A sum of squares for spinless fermions on the complete graph of five sites

The c are fermion operators, and n = c†c. There are N particles. Enclose the lowest eigenvalue E₀ of
  (a) H = 2n₁n₂ + 2n₁n₃ + 2n₁n₄ + 2n₁n₅ + 2n₂n₃ + 2n₂n₄ + 2n₂n₅ + 2n₃n₄ + 2n₃n₅ + 2n₄n₅ − (c†₁c₂ + c†₁c₃ + c†₁c₄ + c†₁c₅ + c†₂c₃ + c†₂c₄ + c†₂c₅ + c†₃c₄ + c†₃c₅ + c†₄c₅ + h.c.); N = 2
  (b) H = 3n₁n₂ + 3n₁n₃ + 3n₁n₄ + 3n₁n₅ + 3n₂n₃ + 3n₂n₄ + 3n₂n₅ + 3n₃n₄ + 3n₃n₅ + 3n₄n₅ − (c†₁c₂ + c†₁c₃ + c†₁c₄ + c†₁c₅ + c†₂c₃ + c†₂c₄ + c†₂c₅ + c†₃c₄ + c†₃c₅ + c†₄c₅ + h.c.); N = 3

(a) The aim is to write the energy as a constant plus squares A†A, whose means cannot be negative. H is unchanged by complex conjugation and the site permutations (1 2 3 4 5) and (1 2). Average the ground state over the group that these generate, and write ≃ between operators that then have equal means. Then H ≃ −20c†₁c₂ + 20n₁n₂. Take
  A₁ = 2c†₁ − n₂c†₁ − n₃c†₁ − n₄c†₁ − n₅c†₁
    A₁†A₁ = 4 − 4n₁ − 3n₂ − 3n₃ − 3n₄ − 3n₅ + 3n₁n₂ + 3n₁n₃ + 3n₁n₄ + 3n₁n₅ + 2n₂n₃ + 2n₂n₄ + 2n₂n₅ + 2n₃n₄ + 2n₃n₅ + 2n₄n₅ − 2n₁n₂n₃ − 2n₁n₂n₄ − 2n₁n₂n₅ − 2n₁n₃n₄ − 2n₁n₃n₅ − 2n₁n₄n₅ ≃ 4 − 16n₁ + 24n₁n₂ − 12n₁n₂n₃
  A₂ = c†₁ + c†₂ + c†₃ + c†₄ + c†₅
    A₂†A₂ = 5 − n₁ − n₂ − n₃ − n₄ − n₅ − (c†₁c₂ + c†₁c₃ + c†₁c₄ + c†₁c₅ + c†₂c₃ + c†₂c₄ + c†₂c₅ + c†₃c₄ + c†₃c₅ + c†₄c₅ + h.c.) ≃ 5 − 5n₁ − 20c†₁c₂
  (Σn − 2) ≃ −2 + 5n₁, whose mean is 0
Let W = 5A₁†A₁ + 6A₂†A₂ + 22(Σn − 2), and compare it with the energy term by term:
operator | coefficient in W | in 6H
c†₁c₂ | 6·(−20) = −120 | −120
n₁n₂ | 5·24 = 120 | 120
n₁ | 5·(−16) + 6·(−5) + 22·5 = 0 | 0
n₁n₂n₃ | 5·(−12) = −60 | 0
1 | 5·4 + 6·5 + 22·(−2) = 6 | 0
So 6H ≃ W − 6 + 60n₁n₂n₃. As ⟨W⟩ ≥ 0 and products of n's have means in [0, 1] and the other terms in [−½, ½], E₀ ≥ −1.

For an upper bound, take the state (unnormalized; a ket lists its sites' occupations, and its own creation operators stand in the order of those sites):
  |11000⟩ + |10100⟩ + |10010⟩ + |10001⟩ on sites 1, 2, 3, 4 and 5, with ⟨c†₁c₂⟩ = ⟨c†₁c₃⟩ = ⟨c†₁c₄⟩ = ⟨c†₁c₅⟩ = ⟨n₂n₃⟩ = ⟨n₂n₄⟩ = ⟨n₂n₅⟩ = ⟨n₃n₄⟩ = ⟨n₃n₅⟩ = ⟨n₄n₅⟩ = 0, ⟨c†₂c₃⟩ = ⟨c†₂c₄⟩ = ⟨c†₂c₅⟩ = ⟨c†₃c₄⟩ = ⟨c†₃c₅⟩ = ⟨c†₄c₅⟩ = ⟨n₁n₂⟩ = ⟨n₁n₃⟩ = ⟨n₁n₄⟩ = ⟨n₁n₅⟩ = 1/4
This gives −12·(1/4) = −3 from the hopping and 8·(1/4) = 2 from the interaction. So ⟨H⟩ = −1. The bounds meet, so E₀ = −1.

(b) Average as before. Then H ≃ −20c†₁c₂ + 30n₁n₂. Take
  A₁ = c†₁ + c†₂ + c†₃ + c†₄ + c†₅
    A₁†A₁ = 5 − n₁ − n₂ − n₃ − n₄ − n₅ − (c†₁c₂ + c†₁c₃ + c†₁c₄ + c†₁c₅ + c†₂c₃ + c†₂c₄ + c†₂c₅ + c†₃c₄ + c†₃c₅ + c†₄c₅ + h.c.) ≃ 5 − 5n₁ − 20c†₁c₂
  A₂ = 14c†₂ − 5n₁c†₂ − 4n₃c†₂ − 5n₄c†₂ − 4n₅c†₂
    A₂†A₂ = 196 − 115n₁ − 196n₂ − 96n₃ − 115n₄ − 96n₅ + 115n₁n₂ + 40n₁n₃ + 50n₁n₄ + 40n₁n₅ + 96n₂n₃ + 115n₂n₄ + 96n₂n₅ + 40n₃n₄ + 32n₃n₅ + 40n₄n₅ − 40n₁n₂n₃ − 50n₁n₂n₄ − 40n₁n₂n₅ − 40n₂n₃n₄ − 32n₂n₃n₅ − 40n₂n₄n₅ ≃ 196 − 618n₁ + 664n₁n₂ − 242n₁n₂n₃
  A₃ = 3 − 2n₃ − 2n₅ − n₁n₂ − n₁n₄ − n₂n₄ + n₃n₅
    A₃² = 9 − 8n₃ − 8n₅ − 5n₁n₂ − 5n₁n₄ − 5n₂n₄ + 7n₃n₅ + 4n₁n₂n₃ + 6n₁n₂n₄ + 4n₁n₂n₅ + 4n₁n₃n₄ + 4n₁n₄n₅ + 4n₂n₃n₄ + 4n₂n₄n₅ − 2n₁n₂n₃n₅ − 2n₁n₃n₄n₅ − 2n₂n₃n₄n₅ ≃ 9 − 16n₁ − 8n₁n₂ + 30n₁n₂n₃ − 6n₁n₂n₃n₄
  (Σn − 3) ≃ −3 + 5n₁, whose mean is 0
Let W = 20A₁†A₁ + A₂†A₂ + 8A₃² + 169(Σn − 3):
operator | in W | in 20H
c†₁c₂ | 20·(−20) = −400 | −400
n₁n₂ | 664 + 8·(−8) = 600 | 600
n₁ | 20·(−5) − 618 + 8·(−16) + 169·5 = −1 | 0
n₁n₂n₃ | −242 + 8·30 = −2 | 0
n₁n₂n₃n₄ | 8·(−6) = −48 | 0
1 | 20·5 + 196 + 8·9 + 169·(−3) = −139 | 0
So 20H ≃ W + 139 + n₁ + 2n₁n₂n₃ + 48n₁n₂n₃n₄. Thus E₀ ≥ 6.95.

For an upper bound, take the state:
  |11100⟩ + |11010⟩ + |11001⟩ on sites 1, 2, 3, 4 and 5, with ⟨c†₁c₂⟩ = ⟨c†₁c₃⟩ = ⟨c†₁c₄⟩ = ⟨c†₁c₅⟩ = ⟨c†₂c₃⟩ = ⟨c†₂c₄⟩ = ⟨c†₂c₅⟩ = ⟨n₃n₄⟩ = ⟨n₃n₅⟩ = ⟨n₄n₅⟩ = 0, ⟨c†₃c₄⟩ = ⟨c†₃c₅⟩ = ⟨c†₄c₅⟩ = ⟨n₁n₃⟩ = ⟨n₁n₄⟩ = ⟨n₁n₅⟩ = ⟨n₂n₃⟩ = ⟨n₂n₄⟩ = ⟨n₂n₅⟩ = 1/3, ⟨n₁n₂⟩ = 1
This gives −6·(1/3) = −2 from the hopping and 3 + 18·(1/3) = 9 from the interaction. So ⟨H⟩ = 7.

Hence 6.95 ≤ E₀ ≤ 7, a gap of 2.5% of the energy that the trial state gains by hopping (2). Numerically (uncertified) E₀ ≈ 7.0000, so the lower bound has all of the slack. Of the unrounded lower bound's slack in the ground state, in shares rounded to add up, the squares in turn hold 0%, 20%, 0%, and the leftover terms 80%.